Frustrating spins 3/2 on a doubly bridged pair of triangles

All 6 sites have spin s = 3/2. H = Σ J Sᵢ·Sⱼ over 8 bonds:
J = 3 on 1–2, 1–3, 4–6, 5–6
J = −1 on 2–5, 3–4
J = x on 2–3, 4–5
As x rises from 0, bound the first point x* at which the ground state's total spin changes.

Bounds are rounded outwards (lower ones down, upper ones up), and the intercepts and slopes of the states' lines are rounded up. Percentages come from the printed bounds.

Write H = A + xB. For x ≤ 0, Lieb–Mattis applies to the sublattices {1,6} and {2,3,4,5}, of spins 2×3/2 = 3 and 4×3/2 = 6, so S = 3. Let E be the lowest energy with S = 3, and F that of the other 9 sectors. Certified diagonalization (<0.1 s) gives, at x = 0:
S | multiplets | energy ≥ | slope ⟨B⟩ ≤
0 | 34 | −31.645 | 4.127
1 | 90 | −33.020 | 4.194
2 | 120 | −35.586 | 4.484
3 | 120 | −39.353 | 4.500
4 | 96 | −32.385 | 4.500
5 | 64 | −24.496 | 4.500
6 | 35 | −14.649 | 4.500
The 3 sectors left out have energy ≥ −3.870.

Split B into solvable pieces:
  S₂·S₃ ≥ −(3/2)×(3/2 + 1) = −3.75; likewise S₄·S₅
So B ≥ −2×3.75 = −7.5. By Weyl, F ≥ −35.586 − 7.5x while E's state at x = 0 gives E ≤ −39.352 + 4.5x, so x* ≥ 3.766/12 ≥ 0.313.

E and F are concave, so they lie above their chords and below their states' lines ⟨A⟩ + x⟨B⟩. The spin holds while one of E's lines is under F's chords, and has changed once one of F's lines is under E's chords. A coarse scan first finds the spin changed at x = 2, so start there.
x = 2: E ≥ −30.354 with line −39.349 + 4.498x, and F ≥ −32.168 (S = 1) with line −29.618 − 1.274x.
  −39.352 + 4.5x minus F's chord is −3.766 at 0 and 1.816 at 2, so x* ≥ 2×3.766/5.582 ≥ 1.34.
  −29.618 − 1.274x minus E's chord is 9.735 at 0 and −1.812 at 2, so x* ≤ 2×9.735/11.547 ≤ 1.69.
x = 1.5: E ≥ −32.604 with line −39.351 + 4.499x, and F ≥ −32.356 (S = 2) with line −34.598 + 1.496x.
  [0, 1.5] is safe: at worst, at 1.5, −32.602 < −32.356.
  −39.351 + 4.499x minus F's chord is −0.2465 at 1.5 and 1.815 at 2, so x* ≥ 1.5 + 0.5×0.2465/2.0615 ≥ 1.559.
  −34.598 + 1.496x minus E's chord is 0.25 at 1.5 and −1.252 at 2, so x* ≤ 1.5 + 0.5×0.25/1.502 ≤ 1.584.
x = 1.6: E ≥ −32.1533 with line −39.3511 + 4.4987x, and F ≥ −32.2057 (S = 2) with line −34.5978 + 1.4952x.
  −39.3511 + 4.4987x minus F's chord is −0.24705 at 1.5 and 0.05252 at 1.6, so x* ≥ 1.5 + 0.1×0.24705/0.29957 ≥ 1.5824.
  −34.5978 + 1.4952x minus E's chord is 0.249 at 1.5 and −0.05218 at 1.6, so x* ≤ 1.5 + 0.1×0.249/0.30118 ≤ 1.5827.

So 1.5824 ≤ x* ≤ 1.5827. The width is 0.019% of the lower end, and Weyl's bound reached 20% of that end. To first order in x, S = 0 would cross at (−31.645 + 39.353)/(4.5 − 4.127) ≈ 20.7. Classical spins start to cant near 1.50. Further diagonalization finds a ground state with S = 2 at x = 1.59; S = 1 at x = 2; S = 0 at x = 3; S = 1 at x = 5; S = 0 at x = 10.